Is there a gap in a chain of 4 species with biased exchange?

Each site of an infinite chain has the states |0⟩, |1⟩, |2⟩, |3⟩, and H = Σhᵢ, where hᵢ acts on 2 consecutive sites as P₁ + P₂ + P₃ + P₄ + P₅ + P₆, with orthogonal projectors on
P₁: |01⟩ − 3|10⟩
P₂: |02⟩ − 2|20⟩
P₃: 2|03⟩ − 3|30⟩
P₄: |13⟩ − 2|31⟩
P₅: |23⟩ − 2|32⟩
P₆: the span of |11⟩, |22⟩, |33⟩
Bound Δ, the infimum of the positive spectrum over all finite defects and domain walls between zero-energy states.

All bounds are rounded outwards (lower ones down, upper ones up). The factor after “at least” comes from the printed bounds, and is rounded down.

The moves conserve the counts N(1), N(2) and N(3). Up to period 3, the repeating patterns on which no term acts are 0 and 12.

Upper bounds. H maps a finite defect in such patterns only to other shapes and positions of it, and any positive level among these is at least Δ (z is the Bloch phase per step, tried at ±1). A search of hundreds of defects for low levels gave these examples:
- …000 1 000… only hops, in steps of 1. On it 10H = 10 − 3z − 3z⁻¹. At z = 1 this is 2/5.
- …000 2 000… only hops, in steps of 1. On it 5H = 5 − 2z − 2z⁻¹. At z = 1 this is 1/5.
- …000 3 000… only hops, in steps of 1. On it 13H = 13 − 6z − 6z⁻¹. At z = 1 this is 1/13.

On 3 sites, h₁+h₂ splits the strings on which it acts into connected classes. Those with the lowest nonzero levels are:
001 010 100: [[1,−3,0], [−3,10,−3], [0,−3,9]]/10, eigenvalues 0, 7/10, 13/10
002 020 200 (and 2 more with this spectrum): [[1,−2,0], [−2,5,−2], [0,−2,4]]/5, eigenvalues 0, 3/5, 7/5
003 030 300: [[4,−6,0], [−6,13,−6], [0,−6,9]]/13, eigenvalues 0, 7/13, 19/13
012 102 120: [[1,−3,0], [−3,11,−4], [0,−4,8]]/10, characteristic polynomial x(50x² − 100x + 41), eigenvalues 0, (10 − 3√2)/10, (10 + 3√2)/10
013 031 103 130 301 310: [[39,−52,−39,0,0,0], [−52,144,0,0,−60,0], [−39,0,157,−60,0,0], [0,0,−60,116,0,−52], [0,−60,0,0,103,−39], [0,0,0,−52,−39,221]]/130, characteristic polynomial x(x − 2)(650x² − 1300x + 497)², eigenvalues 0, 0.515 (×2), 1.49 (×2), 2
022 202 220 (and 4 more with this spectrum): [[6,−2,0], [−2,5,−2], [0,−2,9]]/5, eigenvalues 3/5, 7/5, 2
023 032 203 230 302 320: [[26,−26,−26,0,0,0], [−26,72,0,0,−30,0], [−26,0,72,−30,0,0], [0,0,−30,58,0,−26], [0,−30,0,0,58,−26], [0,0,0,−26,−26,104]]/65, characteristic polynomial x(x − 2)(325x² − 650x + 252)², eigenvalues 0, (65 − √949)/65 (×2), (65 + √949)/65 (×2), 2
033 303 330: [[17,−6,0], [−6,13,−6], [0,−6,22]]/13, eigenvalues 7/13, 19/13, 2

Lower bounds. Let εₘ be the least nonzero level of m consecutive terms with open ends. Terms more than 1 apart commute, so their products are ≥ 0, and ‖h‖ ≤ 1. Squaring the block and adding its translates, as Knabe did, then gives Δ ≥ (mεₘ − 1)/(m − 1). Gosset and Mozgunov's weights j(m + 1 − j) on the terms give (35/32)(ε₅ − 1/7) at m = 5. A semidefinite program also finds a γ for which H² − γH splits into positive m-term pieces and positive distant products, so Δ ≥ γ.
m | largest matrix | εₘ ≥ | in the class of | Knabe | Gosset–Mozgunov | unknowns in the program | γ | seconds
2 | 6 | 0.5148 | 013 | 0.0296 | 0.0296 | 8 | 0.0769230 | 0.05
3 | 12 | 0.3287 | 0013 | none | 0.0398 | – | not run | 0.02
4 | 30 | 0.2404 | 00013 | none | 0.0480 | – | not run | 0.06
5 | 90 | 0.1918 | 000013 | none | 0.0535 | – | not run | 0.2

A short certificate, checked exactly, is M = {h₁,h₂} + ΣᵢΣ_P aᵢ(P) Pᵢ ≥ 0, where h = ΣP:
projector | a₁, a₂ | 1 − Σa
P₁ | 2/3, 10/39 | 1/13
P₂ | 3/5, 21/65 | 1/13
P₃ | 6/13, 6/13 | 1/13
P₄, P₅, P₆ | 1/3, 23/39 | 1/13
The anticommutators have total weight 1 at distance 1, as in H², and farther terms commute and have products ≥ 0. So the translates of M add up to at most H² − (1/13)H, and Δ ≥ 1/13. On the tightest classes of connected states on which a term acts, M is
001 010 100: [[100,−417,351], [−417,1862,−1833], [351,−1833,2340]]/3900, eigenvalues 0, 0.0714, 1.03
002 020 200: [[21,−68,52], [−68,227,−182], [52,−182,156]]/325, characteristic polynomial x(8125x² − 10100x + 231), eigenvalues 0, 0.0233, 1.22
003 030 300: [[24,−60,36], [−60,150,−90], [36,−90,54]]/169, eigenvalues 0 (×2), 228/169
012 102 120: [[130,−507,234], [−507,1998,−954], [234,−954,504]]/1950, eigenvalues 0, 0.0219, 1.33
013 031 103 130 301 310: eigenvalues 0, 0.0116, 0.0143, 1.48, 1.49, …
021 201 210: [[117,−273,117], [−273,649,−309], [117,−309,225]]/975, characteristic polynomial x(24375x² − 24775x + 1656), eigenvalues 0, 0.0719, 0.944
022 202 220: [[1082,−702,156], [−702,843,−828], [156,−828,2137]]/975, eigenvalues 0.0934, 1.33, 2.75
023 032 203 230 302 320: eigenvalues 0, 0.0101, 0.0154, 1.43, 1.44, …
033 303 330: [[683,−414,108], [−414,450,−504], [108,−504,1033]]/507, eigenvalues 0.0130, 1.39, 2.87
113 131 311 (and 3 more with this spectrum): [[830,−698,156], [−698,837,−832], [156,−832,2395]]/975, characteristic polynomial (13x − 38)(24375x² − 30300x + 749), eigenvalues 0.0252, 1.22, 38/13
123 132 312 (and 1 more with this spectrum): [[115,−308,156], [−308,837,−442], [156,−442,260]]/975, characteristic polynomial x(24375x² − 30300x + 749), eigenvalues 0, 0.0252, 1.22

The certificate meets the last defect's level, so Δ = 1/13 exactly. The level ε₅ exceeds Δ by a factor of at least 2.4.